A four-state model of the dipole moment μ_z of quartet BeN, bounded by hand

BeN has a bond of 1.61 Å, with z pointing from Be to N. Take the Coulomb Hamiltonian Ĥ of 7 electrons (4 more are frozen) in 8 orbitals: 3σ² 4σ² 1π² 5σ¹ of Hartree–Fock (ROHF) in cc-pVTZ, and the 3 virtual combinations closest to the ANO-RCC-MB space. A is the dipole moment μ_z, Σqz over all charges q, about the centre of nuclear charge (in D).

Keep only the ROHF determinant Φ and the normalized parts 4σ 1π → 2π 6σ of ĤΦ, 1π → 2π of AΦ and 4σ 5σ → 2π² of ĤΦ. In that order, rounding defines a finite model. With rows separated by semicolons, the energy above Φ's, in 0.01 Eh, is
H = [0, 6, 0, 2; 6, 111, 11, 0; 0, 11, 38, 0; 2, 0, 0, 49],
and A = −1.647 + 0.1B, with
B = [0, 0, 24, 0; 0, 115, 23, 0; 24, 23, 70, 0; 0, 0, 0, 38].
Enclose ⟨B⟩ in the lowest eigenvector ψ of H, whose eigenvalue is E₀. Bounds are rounded outwards.

The bounds on s² and 2sΔ, and the second proof's energy U, are rounded up before they are used. Widths and the percentage come from the printed numbers.

Without its first row and column, H has Gershgorin discs that start at 111 − 11 = 100, 38 − 11 = 27 and 49. By interlacing, its second eigenvalue is at least β = 27. The discs of B give −24 ≤ B ≤ 138. A trial vector with mean energy U and variance σ² is within an angle of ψ whose sine s obeys s² ≤ σ²/(σ² + (β − U)²). If B has mean b and variance Δ² in it, splitting ψ along and across it gives b − 2sΔ − s²(b + 24) ≤ ⟨B⟩ ≤ b + 2sΔ + s²(138 − b).

Φ itself has U = b = 0, σ² = 6² + 2² = 40 and Δ² = 24² = 576. So s² ≤ 40/(40 + 27²) ≈ 0.0521, 2sΔ ≤ 11.0, and ⟨B⟩ lies in [−13, 19].

First-order perturbation theory gives (1, −6/111, 0/38, −2/49), and 20 times that rounds to v = (20, −1, 0, −1). Then v·v = 402, Hv = (−8, 9, −11, −9) and Bv = (0, −115, 457, −38), so U = −160/402 ≈ −0.398010, σ² = 347/402 − U² ≈ 0.70477, b = 153/402 ≈ 0.381 and Δ² = 223518/402 − b² ≈ 555.9. So s² ≤ 0.70477/(0.70477 + 27.398²) < 0.000939, 2sΔ ≤ 1.45, and ⟨B⟩ lies in [−1.1, 2.0].

Correcting each entry but the first by its residual over H_ii − U gives (20, −1 − 8.6/111.4, 11/38.4, −1 + 9.4/49.4), and 5 times that rounds to v = (100, −5, 1, −4). Then v·v = 10042, Hv = (−38, 56, −17, 4) and Bv = (24, −552, 2355, −152), so U = −4113/10042 ≈ −0.409580, σ² = 4885/10042 − U² ≈ 0.31870, b = 8123/10042 ≈ 0.809 and Δ² = 5874409/10042 − b² ≈ 584.3. So s² ≤ 0.31870/(0.31870 + 27.41²) ≈ 0.000425, 2sΔ ≤ 0.997, and ⟨B⟩ lies in [−0.2, 1.9].

A second proof needs no gap. If H + λB − L is positive, its mean in ψ gives λ⟨B⟩ ≥ L − E₀ ≥ L − U, with U = −0.4095 from the last v. Each L is just under the lowest eigenvalue of H + λB, found numerically, at the best of 12 round λ of each sign. For λ = 0.02 and L = −0.3969 that matrix is [0.3969, 6, 0.48, 2; 6, 113.6969, 11.46, 0; 0.48, 11.46, 39.7969, 0; 2, 0, 0, 50.1569]. Eliminating from the last row up, exactly but shown rounded, leaves [0.31715, 6, 0.48; 6, 113.6969, 11.46; 0.48, 11.46, 39.7969], then [0.31136, 5.86178; 5.86178, 110.39685], and finally 0.31136 − 5.86178²/110.39685 ≈ 0.0001. All pivots are positive, so ⟨B⟩ ≥ (−0.3969 + 0.4095)/0.02 = 0.63.

For λ = −0.02 and L = −0.4432 that matrix is [0.4432, 6, −0.48, 2; 6, 109.1432, 10.54, 0; −0.48, 10.54, 37.0432, 0; 2, 0, 0, 48.6832]. Eliminating from the last row up, exactly but shown rounded, leaves [0.36104, 6, −0.48; 6, 109.1432, 10.54; −0.48, 10.54, 37.0432], then [0.35482, 6.13658; 6.13658, 106.14423], and finally 0.35482 − 6.13658²/106.14423 ≈ 4×10⁻⁵. All pivots are positive, so ⟨B⟩ ≤ (−0.4432 + 0.4095)/(−0.02) = 1.685.

The second proof's interval is 2.0 times narrower than the first proof's best. Together they put ⟨B⟩ in [0.63, 1.685], and this model's ⟨A⟩ in [−1.584, −1.4785] D. Diagonalization (uncertified) gives E₀ = −0.4135, a second eigenvalue of 36.4 against β = 27, and ⟨B⟩ = 1.149, of whose size the width is 92%. With all ⁴A₂ states of these orbitals, ⟨A⟩ would be −1.19; the bounds cover neither the truncation nor the rounding.